Glauber dynamics of a lattice gas on the square lattice with diagonals

Every site of the square lattice with diagonals (each site has 4 axial bonds and 4 diagonal bonds) has a particle (●) or none (○). A configuration's weight has a factor 2 per axial bond with both ends occupied, 1/2 per diagonal bond with both ends occupied and 1/8 per particle. At rate 1 each site is redrawn given the rest. Bound the generator's least nonzero decay rate Δ, for all large periodic systems whose sides are multiples of 6 cells.

All bounds and ranges are rounded outwards (lower limits down, upper ones up). The percentage width comes from the printed bounds.

Dobrushin's bound. A one-site difference between two coupled copies heals at rate 1. It spreads to a neighbour no faster than its influence, the total variation by which it changes that neighbour's law. So Δ ≥ 1 − Σ influence. Throughout, outside neighbours are treated as independent, even if shared or adjacent, which only adds cases. A site's law, as one neighbour (the partner) changes, with one row for each value of its odds:
other neighbours | odds ●:○ without the partner | P(●) if the partner is ●, ○ | influence
axial bond:
axial ●●●, diagonal ●●●● | 1:16 | 1/9, 1/17 | 8/153
axial ●●●, diagonal ●●●○ | 1:8 | 1/5, 1/9 | 4/45
axial ●●●, diagonal ●●○○ | 1:4 | 1/3, 1/5 | 2/15
axial ●●●, diagonal ●○○○ | 1:2 | 1/2, 1/3 | 1/6
axial ●●●, diagonal ○○○○ | 1:1 | 2/3, 1/2 | 1/6
axial ●●○, diagonal ●●●● | 1:32 | 1/17, 1/33 | 16/561
axial ●○○, diagonal ●●●● | 1:64 | 1/33, 1/65 | 32/2145
axial ○○○, diagonal ●●●● | 1:128 | 1/65, 1/129 | 64/8385
diagonal bond:
axial ●●●●, diagonal ●●● | 1:4 | 1/9, 1/5 | 4/45
axial ●●●●, diagonal ●●○ | 1:2 | 1/5, 1/3 | 2/15
axial ●●●●, diagonal ●○○ | 1:1 | 1/3, 1/2 | 1/6
axial ●●●●, diagonal ○○○ | 2:1 | 1/2, 2/3 | 1/6
axial ●●●○, diagonal ●●● | 1:8 | 1/17, 1/9 | 8/153
axial ●●○○, diagonal ●●● | 1:16 | 1/33, 1/17 | 16/561
axial ●○○○, diagonal ●●● | 1:32 | 1/65, 1/33 | 32/2145
axial ○○○○, diagonal ●●● | 1:64 | 1/129, 1/65 | 64/8385
Here 1 − (4·1/6 + 4·1/6) is −1/3, so it fails.

Pairs. Minus the generator is a sum H of projectors hₓ = 1 − (conditional average over site x), which commute unless adjacent, so H² ≥ H + Σ{h,h′} over bonds. Also {h,h′} ≥ −c(h + h′), with c the two sites' maximal correlation given the rest. The largest distinct values:
bond | their odds without each other | joint weights | c²
axial | 1:2, 1:2 | [[1,1], [1,2]] | 1²/(2·3·2·3) = 1/36
diagonal | 1:1, 1:1 | [[1,2], [2,2]] | 2²/(3·4·3·4) = 1/36
So the largest c on each bond equals the largest influence, and this gains nothing on Dobrushin.

The coefficient of h may depend on the other sites, which h leaves alone. An exact check shows {h,h′} + ah + a′h′ ≥ 0 with these a, listed by the site's odds without its partner, for partner ●, ○:
axial bond: 1:16 → −0.037, 0.154; 1:32 → −0.015, 0.071; 1:64 → −0.077, 0.196; 1:128 → 0.162, 0.006; 1:8 → −0.023, 0.176; 1:4 → 0.012, 0.212; 1:2 → 0.064, 0.259; 1:1 → 0.176, 0.388
diagonal bond: 1:4 → 0.257, 0.066; 2:1 → 0.399, 0.044; 1:8 → 0.192, 0.044; 1:16 → 0.222, 0.023; 1:32 → 0.029, 0.074; 1:64 → 0.213, 0.007; 1:2 → 0.3, 0.084; 1:1 → 0.331, 0.075
Over its bonds, a site's a add up, for example, to −4·0.023 + 0.066 + 3·0.3 = 0.874 amid axial ●●●●, diagonal ●●●○; −3·0.023 + 0.212 + 2·0.066 + 2·0.3 = 0.875 amid axial ●●●○, diagonal ●●○○; 3·0.012 + 0.259 + 3·0.084 + 0.331 = 0.878 amid axial ●●●○, diagonal ●○○○; −2·0.023 + 2·0.212 + 3·0.066 + 0.3 = 0.876 amid axial ●●○○, diagonal ●○○○; 3·0.064 + 0.388 + 4·0.075 = 0.88 amid axial ●●●○, diagonal ○○○○; 2·0.012 + 2·0.259 + 4·0.084 = 0.878 amid axial ●●○○, diagonal ○○○○; −0.023 + 3·0.212 + 4·0.066 = 0.877 amid axial ●○○○, diagonal ○○○○. The largest possible sum is 0.88, so Δ ≥ 0.12.

Clusters. A semidefinite program shares the products in H² among the bonds and the connected sets of k sites, so that each set's Σb{h,h′} + Σah is ≥ 0 for every boundary. Then Δ ≥ 1 − Σa, summed over the sets that contain a site.
k | shapes | boundary cases | Δ ≥ (each a constant) | Δ ≥ (each a depends on the neighbours) | unknowns in the latter | seconds
2 | 2 | 72 | fails (≈ −0.33) | 0.126 | 32 | 0.07
3 | 4 | 1220 | 0.249 | 0.502 | 224 | 4
Without the positive products of non-neighbours, k = 3 gives 0.502.

Upper bound. Δ ≤ ⟨H²⟩/⟨H⟩ for any test function. Take Σεₓuₓ, with u = 1, 0 on ●, ○ and ε having phases in multiples of π/3 whose differences have mean cosine 0 on axial bonds and −1 on diagonal bonds (averaging over the pattern's symmetric images gives every such bond that mean). With dₓ = hₓuₓ, the ratio is 1 + 2Σ_bonds Re(ε*ε′)⟨dd′⟩/Σ_sites |ε|²⟨d²⟩. Each average lies between its extremes over all boundary conditions of a surrounding patch:
patch | ⟨d²⟩ | ⟨dd′⟩ axial | ⟨dd′⟩ diagonal | Δ ≤
14 sites (0.1 s) | 0.062 to 0.128 | −0.0114 to −0.0048 | 0.00295 to 0.00929 | 0.908
20 sites (1 s) | 0.086 to 0.121 | −0.0103 to −0.0055 | 0.00374 to 0.0084 | 0.877
Per cell, the last is 1 + (−4·0.00374)/(0.121). So 0.502 ≤ Δ ≤ 0.877, a width of 43% of the upper bound.